Seven quantum particles joined as a network of 9 bonds: bounds from springs

Seven distinguishable particles of mass 1, except that number 2 has mass 2, move in the three-dimensional continuum at zero total momentum. They are bonded along 12, 15, 16, 23, 26, 27, 34, 36, 45, and H = Σpᵢ²/2mᵢ + Σ_bonds v(r), with ħ = 1. Bound the ground-state energy E for v = √r and v = r⁶.

Bounds are rounded outwards (lower ones down, upper ones up), and the constants in their formulas in the safe direction. Percentages come from the printed numbers.

If the kinetic energy is at least Σap², with each p conjugate to its bond, then E is at least the sum of the lowest levels e(a) of ap² + v. The naive split divides each particle's 1/2m equally among its bonds. Any springs kr²/2 on the bonds give a split that wastes nothing: if their ground state has ⟨r²⟩ = (3/2)D on a bond, then a = kD²/2 and p = Σₗ⟨rₗ·r⟩pₗ/⟨r²⟩ (optimized Hall–Post). In the tables D, a and e are rounded down in turn, and sums count each bond of a row. For k = 1 the normal modes' z = ω² solve (z − 2)(z − 4)(z⁴ − 10z³ + 33z² − 41z + 16) = 0, and are 0.737, 1.48, 2, 3.18, 4, 4.60, so Σω = ΣD ≈ 9.42.
bonds | naive a | D | a
12, 23 | 1/6 + 1/16 = 11/48 | 0.88290 | 0.38975
15, 34 | 1/6 + 1/4 = 5/12 | 1.16858 | 0.68278
16, 36 | 1/6 + 1/6 = 1/3 | 1.03996 | 0.54075
26 | 1/16 + 1/6 = 11/48 | 0.84868 | 0.36012
27 | 1/16 + 1/2 = 9/16 | 1.18010 | 0.69631
45 | 1/4 + 1/4 = 1/2 | 1.20710 | 0.72854

For v = √r, scaling gives e(a) ≥ 1.83339 a^(1/5). The best springs obey k ∝ 1/D^(3/4), solved by iteration (0.06 s) and rounded.
bond | naive e | e at k = 1 | tuned k | D | a | e
12 (×2) | 1.365 | 1.51849 | 0.96 | 0.92812 | 0.41347 | 1.53653
15 (×2) | 1.538 | 1.69867 | 0.72 | 1.35984 | 0.66569 | 1.69008
16 (×2) | 1.471 | 1.62126 | 0.83 | 1.12082 | 0.52133 | 1.60944
26 | 1.365 | 1.49466 | 1 | 0.87782 | 0.38528 | 1.51499
27 | 1.634 | 1.70535 | 0.71 | 1.39293 | 0.68879 | 1.70165
45 | 1.596 | 1.72085 | 0.69 | 1.43662 | 0.71203 | 1.71298
Summing over bonds gives E ≥ 13.343 (naive), 14.59770 (k = 1) and 14.60172 (tuned k). Parabolas α + 0.237 kr²/2 that touch v lie above it, so envelope theory gives Σα + (3/2)Σω ≤ 9.273 + 12.689 × √0.237, and E ≤ 15.451. A Gaussian with variances sD has ⟨H⟩ ≤ 3.17206/s + 11.5062 s^(1/4), so E ≤ 14.667 at s = 1.08. Write it as exp(−ρ²/4s). Any function of this hyperradius ρ sees at most −0.704903∇² + 5.64518 √ρ in 18 dimensions, the operator that reproduces those terms, so E ≤ 14.654.
Thus 14.60172 ≤ E ≤ 14.654. Relative to the best upper bound, the three splits fall short by 8.9%, 0.38% and 0.36%, and the envelope misses by 5.4%. Tuning the springs closes 7% of the gap left at k = 1.

For v = r⁶, scaling gives e(a) ≥ 4.33859 a^(3/4). The best springs obey k ∝ D², solved by iteration (0.06 s) and rounded.
bond | naive e | e at k = 1 | tuned k | D | a | e
12 (×2) | 1.437 | 2.1401 | 0.69 | 1.01748 | 0.35716 | 2.0044
15 (×2) | 2.250 | 3.2588 | 0.97 | 1.20221 | 0.70097 | 3.3237
16 (×2) | 1.903 | 2.7358 | 0.88 | 1.14074 | 0.57256 | 2.8557
26 | 1.437 | 2.0168 | 0.66 | 0.99194 | 0.32470 | 1.8662
27 | 2.817 | 3.3071 | 0.97 | 1.20516 | 0.70441 | 3.3359
45 | 2.579 | 3.4212 | 1 | 1.21868 | 0.74259 | 3.4706
Summing over bonds gives E ≥ 18.013 (naive), 25.0145 (k = 1) and 25.0403 (tuned k). Parabolas α + 4.48 kr²/2 that touch v lie below it, so envelope theory gives Σα + (3/2)Σω ≥ −9.291 + 13.179 × √4.48, and E ≥ 18.603. A Gaussian with variances sD has ⟨H⟩ ≤ 3.2950/s + 1374.2 s³, so E ≤ 26.130 at s = 0.168. Functions of its hyperradius see at most −0.73223∇² + 0.17352 ρ⁶ in 18 dimensions, so E ≤ 25.814.
Thus 25.0403 ≤ E ≤ 25.814. Relative to the best upper bound, the three splits fall short by 30%, 3.1% and 3.0%, and the envelope misses by 28%. Tuning the springs closes 3% of the gap left at k = 1.